Temple's inequality for the spin-1/2 XXZ model on a graph of six sites and seven bonds

The bonds ⟨ij⟩ are 1–2, 1–3, 2–3, 2–4, 3–4, 4–5, 4–6. H = Σ J [Δ SᵢᶻSⱼᶻ − SᵢˣSⱼˣ − SᵢʸSⱼʸ], in the sector whose total Sᶻ is N below its maximum. Enclose the lowest eigenvalue E₀ for
  (a) N = 3; J = 4 on 1–2, 1–3 and 8 elsewhere; Δ = 1/2
  (b) N = 3; J = 16 on 1–2, 1–3, 8 on 4–5, 4–6 and 4 elsewhere; Δ = −1/2
  (c) N = 3; J = 4; Δ = 1

Bounds on energies and overlaps are rounded outwards (lower ones down, upper ones up). Percentages come from the rounded numbers as printed.

(a) No off-diagonal element is positive, so by Perron–Frobenius some ground state is nonnegative and has every symmetry. Up to the site permutations (2 3) and (5 6), and flipping all spins, the amplitudes (with their weights) are ψ₁ on ↓↓↓↑↑↑ (2), ψ₂ on ↓↓↑↓↑↑ (4), ψ₃ on ↓↓↑↑↓↑ (8), ψ₄ on ↓↑↑↓↓↑ (4), ψ₅ on ↓↑↑↑↓↓ (2). The weight w counts the configurations that share an amplitude. H is symmetric for the squared norm Σ wψ², and ⟨H⟩ = Σ wψ(Hψ)/Σ wψ². On the amplitudes, H acts as
  (Hψ)₁ = 2ψ₁ − 8ψ₂
  (Hψ)₂ = −4ψ₁ − 7ψ₂ − 8ψ₃ − 2ψ₅
  (Hψ)₃ = −4ψ₂ − 5ψ₃ − 6ψ₄
  (Hψ)₄ = −12ψ₃ − 2ψ₄ − 4ψ₅
  (Hψ)₅ = −4ψ₂ − 8ψ₄

Delete row and column 3. What is left maps (2, 3, 1, 2) to (−20, −33, −10, −20), so none of its levels is below the smallest entry-by-entry ratio of the second vector to the first (Barta). By interlacing, the second level of these equations is at least β = −11. Then ⟨(H − E₀)(H − β)⟩ ≥ 0 gives E₀ ≥ ⟨H⟩ − σ²/(β − ⟨H⟩), for a state of variance σ² with ⟨H⟩ < β (Temple), while E₀ ≤ ⟨H⟩.

ψ = (2, 4, 3, 3, 2) has Hψ = (−28, −64, −49, −50, −40), and
  ⟨ψ|ψ⟩ = 8 + 64 + 72 + 36 + 8 = 188
  ⟨ψ|Hψ⟩ = −112 − 1024 − 1176 − 600 − 160 = −3072
  ⟨Hψ|Hψ⟩ = 1568 + 16384 + 19208 + 10000 + 3200 = 50360
So ⟨H⟩ = −3072/188 = −768/47 ≤ −16.3404 and σ² = 50360/188 − (3072/188)² ≈ 0.8628. In terms of the three sums, Temple's bound is (β⟨ψ|Hψ⟩ − ⟨Hψ|Hψ⟩)/(β⟨ψ|ψ⟩ − ⟨ψ|Hψ⟩), so E₀ ≥ [−11·(−3072) − 50360]/[−11·188 + 3072] = −4142/251 ≥ −16.5020.

ψ = (6, 14, 11, 12, 9) has Hψ = (−100, −228, −183, −192, −152), and
  ⟨ψ|ψ⟩ = 72 + 784 + 968 + 576 + 162 = 2562
  ⟨ψ|Hψ⟩ = −1200 − 12768 − 16104 − 9216 − 2736 = −42024
  ⟨Hψ|Hψ⟩ = 20000 + 207936 + 267912 + 147456 + 46208 = 689512
So ⟨H⟩ = −42024/2562 = −7004/427 ≤ −16.4028 and σ² = 689512/2562 − (42024/2562)² ≈ 0.0782. Then E₀ ≥ [−11·(−42024) − 689512]/[−11·2562 + 42024] ≥ −16.4173. This state's squared overlap with the ground state is at least (β − ⟨H⟩)/(β − E₀) (Eckart), and so by the lower bound at least 0.997.

Hence −16.4173 ≤ E₀ ≤ −16.4028, a gap of 0.11% of the trial energy's depth below the best unsymmetrized configuration (at −3). Numerically (uncertified) E₀ ≈ −16.4059, so the lower bound has 79% of the slack.

(b) Now
  (Hψ)₁ = −(11/2)ψ₁ − 4ψ₂
  (Hψ)₂ = −2ψ₁ + (1/2)ψ₂ − 8ψ₃ − 8ψ₅
  (Hψ)₃ = −4ψ₂ − (3/2)ψ₃ − 10ψ₄
  (Hψ)₄ = −20ψ₃ + (9/2)ψ₄ − 4ψ₅
  (Hψ)₅ = −16ψ₂ − 8ψ₄ + (9/2)ψ₅

Delete row and column 3. What is left maps (2, 3, 1, 4) to (−23, −69/2, −23/2, −38), so β = −23/2.

ψ = (1, 3, 3, 3, 3) has Hψ = (−35/2, −97/2, −93/2, −117/2, −117/2), and
  ⟨ψ|ψ⟩ = 2 + 36 + 72 + 36 + 18 = 164
  ⟨ψ|Hψ⟩ = −35 − 582 − 1116 − 702 − 351 = −2786
  ⟨Hψ|Hψ⟩ = 1225/2 + 9409 + 17298 + 13689 + 13689/2 = 47853
So ⟨H⟩ = −2786/164 = −1393/82 ≤ −16.9878 and σ² = 47853/164 − (2786/164)² ≈ 3.2011. Then E₀ ≥ [−(23/2)·(−2786) − 47853]/[−(23/2)·164 + 2786] = −7907/450 ≥ −17.5712.

ψ = (5, 14, 13, 15, 16) has Hψ = (−167/2, −235, −451/2, −513/2, −272), and
  ⟨ψ|ψ⟩ = 50 + 784 + 1352 + 900 + 512 = 3598
  ⟨ψ|Hψ⟩ = −835 − 13160 − 23452 − 15390 − 8704 = −61541
  ⟨Hψ|Hψ⟩ = 27889/2 + 220900 + 406802 + 263169 + 147968 = 2105567/2
So ⟨H⟩ = −61541/3598 ≤ −17.1042 and σ² = (2105567/2)/3598 − (61541/3598)² ≈ 0.0479. Then E₀ ≥ [−(23/2)·(−61541) − 2105567/2]/[−(23/2)·3598 + 61541] ≥ −17.1128. This state's squared overlap with the ground state is at least 0.998.

Hence −17.1128 ≤ E₀ ≤ −17.1042, a gap of 0.074% of the trial energy's depth below the best unsymmetrized configuration (at −11/2). Numerically E₀ ≈ −17.10777, so the lower bound has 58% of the slack.

(c) Now
  (Hψ)₁ = 3ψ₁ − 4ψ₂
  (Hψ)₂ = −2ψ₁ − 5ψ₂ − 4ψ₃ − 2ψ₅
  (Hψ)₃ = −2ψ₂ − 3ψ₃ − 4ψ₄
  (Hψ)₄ = −8ψ₃ − 3ψ₄ − 2ψ₅
  (Hψ)₅ = −4ψ₂ − 4ψ₄ − ψ₅

Delete row and column 3. What is left maps (2, 5, 3, 5) to (−14, −39, −19, −37), so β = −39/5.

ψ = (1, 4, 3, 4, 3) has Hψ = (−13, −40, −33, −42, −35), and
  ⟨ψ|ψ⟩ = 2 + 64 + 72 + 64 + 18 = 220
  ⟨ψ|Hψ⟩ = −26 − 640 − 792 − 672 − 210 = −2340
  ⟨Hψ|Hψ⟩ = 338 + 6400 + 8712 + 7056 + 2450 = 24956
So ⟨H⟩ = −2340/220 = −117/11 ≤ −10.6363 and σ² = 24956/220 − (2340/220)² ≈ 0.3041. Then E₀ ≥ [−(39/5)·(−2340) − 24956]/[−(39/5)·220 + 2340] = −419/39 ≥ −10.7436.

ψ = (2, 7, 6, 8, 6) has Hψ = (−22, −75, −64, −84, −66), and
  ⟨ψ|ψ⟩ = 8 + 196 + 288 + 256 + 72 = 820
  ⟨ψ|Hψ⟩ = −88 − 2100 − 3072 − 2688 − 792 = −8740
  ⟨Hψ|Hψ⟩ = 968 + 22500 + 32768 + 28224 + 8712 = 93172
So ⟨H⟩ = −8740/820 = −437/41 ≤ −10.6585 and σ² = 93172/820 − (8740/820)² ≈ 0.0200. Then E₀ ≥ [−(39/5)·(−8740) − 93172]/[−(39/5)·820 + 8740] = −3125/293 ≥ −10.6656. This state's squared overlap with the ground state is at least 0.997.

Hence −10.6656 ≤ E₀ ≤ −10.6585, a gap of 0.093% of the trial energy's depth below the best unsymmetrized configuration (at −3). Numerically E₀ ≈ −10.66093, so the lower bound has 66% of the slack.